Positive kernels for the spin-½ chain with XX couplings (1/2)^(r − 1)

Each site n ∈ ℤ has a spin Sₙ of length ½ (ħ = 1), and

H = Σₙ Σᵣ J(r) (SˣₙSˣₙ₊ᵣ + SʸₙSʸₙ₊ᵣ),

with J(r) = (1/2)^(r − 1) for every r ≥ 1. Bound the ground-state energy per site, e, with no cut-off on the range.

Bounds are rounded outwards (lower ones down, upper ones up), and each term of a lower bound, such as the self-energy, is rounded down. Gaps and percentages come from the printed numbers.

For a block of ℓ adjacent spins with total spin T, let Q(ℓ) = (Tˣ)² + (Tʸ)² ≥ 0. Summed over positions, it holds each pair at distance r < ℓ with weight 2(ℓ − r), and each [(Sˣₙ)² + (Sʸₙ)²] with weight ℓ. Since J = 1, 1/2, 1/4, 1/8, 1/16, 1/32, … is convex, the numbers a(ℓ) = [J(ℓ − 1) − 2J(ℓ) + J(ℓ + 1)]/2 are positive: a(4) = 1/32, a(5) = 1/64, a(6) = 1/128, a(7) = 1/256, …. Per site, the sum of a(ℓ)Q(ℓ) over ℓ ≥ 4 is ½G(0) [(Sˣₙ)² + (Sʸₙ)²] + Σᵣ G(r) [SˣₙSˣₙ₊ᵣ + SʸₙSʸₙ₊ᵣ], where G equals J for r ≥ 3 and continues inwards along a straight line, G(2) = 3/8, G(1) = 1/2 and G(0) = 5/8. G is called a positive kernel because this operator is nonnegative. Odd blocks have half-integer spin and Q ≥ 1/2, so it is even at least (1/2)[a(5) + a(7) + …] ≥ 0.0104.

Taking that operator out of H leaves J − G = 1/2 at r = 1 and 1/8 at r = 2, and the self-energy −(5/16) [(Sˣₙ)² + (Sʸₙ)²] = −5/32. Apart from that constant, this is the sum of the translates of

K = (1/4) (Sˣ₁Sˣ₂ + Sʸ₁Sʸ₂ + Sˣ₂Sˣ₃ + Sʸ₂Sʸ₃) + (1/8) (Sˣ₁Sˣ₃ + Sʸ₁Sʸ₃),

and so at least K's lowest level per site. The sectors of K begin at (1 − √33)/32 ≈ −0.1483 for total Sᶻ = ±½ (3 states) and 0 for ±3/2 (1). So e ≥ −0.1483 − 0.1563 + 0.0104 = −0.2942.

A matrix-product state of bond dimension 24, with blocks of over 49 spins bounded piecewise by Cauchy–Schwarz, gives e ≤ −0.2592. It has ⟨Q(4)⟩ = 0.48, ⟨Q(5)⟩ = 0.57, ⟨Q(6)⟩ = 0.54, ⟨Q(7)⟩ = 0.60 and ⟨Q(12)⟩ = 0.66. Its Σ a(ℓ)[⟨Q(ℓ)⟩ − min Q(ℓ)] over 4 ≤ ℓ ≤ 49 is 0.0225, which is 64% of the gap from −0.2592 down to −0.2942.

Using only blocks with ℓ ≥ 6 gives G(0), …, G(4) ≈ 0.2188, 0.1875, 0.15625, 0.1250, 0.0938, so J − G ≈ 0.8125, 0.3438, 0.1250, 0.0312. Sharing each remaining term unevenly among its copies on five spins gives

K = 0.18 (Sˣ₁Sˣ₂ + Sʸ₁Sʸ₂) + 0.22625 (Sˣ₂Sˣ₃ + Sʸ₂Sʸ₃) + 0.22625 (Sˣ₃Sˣ₄ + Sʸ₃Sʸ₄) + 0.18 (Sˣ₄Sˣ₅ + Sʸ₄Sʸ₅) + 0.14 (Sˣ₁Sˣ₃ + Sʸ₁Sʸ₃) + 0.0638 (Sˣ₂Sˣ₄ + Sʸ₂Sʸ₄) + 0.14 (Sˣ₃Sˣ₅ + Sʸ₃Sʸ₅) + 0.0625 (Sˣ₁Sˣ₄ + Sʸ₁Sʸ₄) + 0.0625 (Sˣ₂Sˣ₅ + Sʸ₂Sʸ₅) + 0.0312 (Sˣ₁Sˣ₅ + Sʸ₁Sʸ₅).

The sectors of K begin at −0.22362 for total Sᶻ = ±½, −0.146 for ±3/2 and 0 for ±5/2. So e ≥ −0.2237 − 0.0547 (self-energy) + 0.0026 (odd blocks) − 0.0001 (rounding of the couplings) = −0.2759.

Below, couplings that fit in a cluster are bounded by minimizing over density matrices with equal left and right marginals. The longer ones are each set to their least value, −0.5 J(r), or absorbed in a kernel that equals J at those distances. It is the straight line, or an optimized one that may hold any squares of weighted sums of 25 adjacent spins and reweight the odd blocks. A gap is the distance to −0.2592 as a fraction of |e| ≈ 0.2592.

spins | ΣJ beyond the cluster | bond by bond | gap | straight line | gap | optimized | gap | its time
3 | 0.50 | −0.50001 | 93% | −0.2942 | 14% | −0.292 | 13% | 0.1 s
4 | 0.25 | −0.460 | 77% | −0.294 | 13% | −0.291 | 12% | 0.2 s
5 | 0.13 | −0.328 | 27% | −0.2756 | 6.3% | −0.275 | 6.1% | 0.2 s
6 | 0.063 | −0.317 | 22% | −0.2753 | 6.2% | −0.275 | 6.1% | 0.3 s
7 | 0.031 | −0.281 | 8.4% | −0.2679 | 3.4% | −0.2676 | 3.2% | 0.3 s
8 | 0.016 | −0.278 | 7.3% | −0.2678 | 3.3% | −0.2675 | 3.2% | 2 s

Altogether −0.2675 ≤ e ≤ −0.2592. The lower bound comes from the table's optimized entry for eight spins, by a separate certificate that is not printed. On eight spins the optimized kernel leaves a gap of 0.0083, 2.3 times smaller than the 0.0188 from bounding far bonds one by one. The kernels there, and the uncertified means of SˣₙSˣₙ₊ᵣ + SʸₙSʸₙ₊ᵣ, are:

r | J | straight-line G | optimized G | mean with the optimized G | in the trial state
0 | – | 0.0391 | 0.0453 | – | –
1 | 1.0 | 0.0352 | 0.0399 | −0.313 | −0.302
2 | 0.50 | 0.0313 | 0.0366 | 0.140 | 0.122
3 | 0.25 | 0.0273 | 0.0315 | −0.129 | −0.097
4 | 0.13 | 0.0234 | 0.0271 | 0.110 | 0.071
5 | 0.063 | 0.0195 | 0.0226 | −0.129 | −0.061
6 | 0.031 | 0.0156 | 0.0175 | 0.140 | 0.050
7 | 0.016 | 0.0117 | 0.0132 | −0.313 | −0.044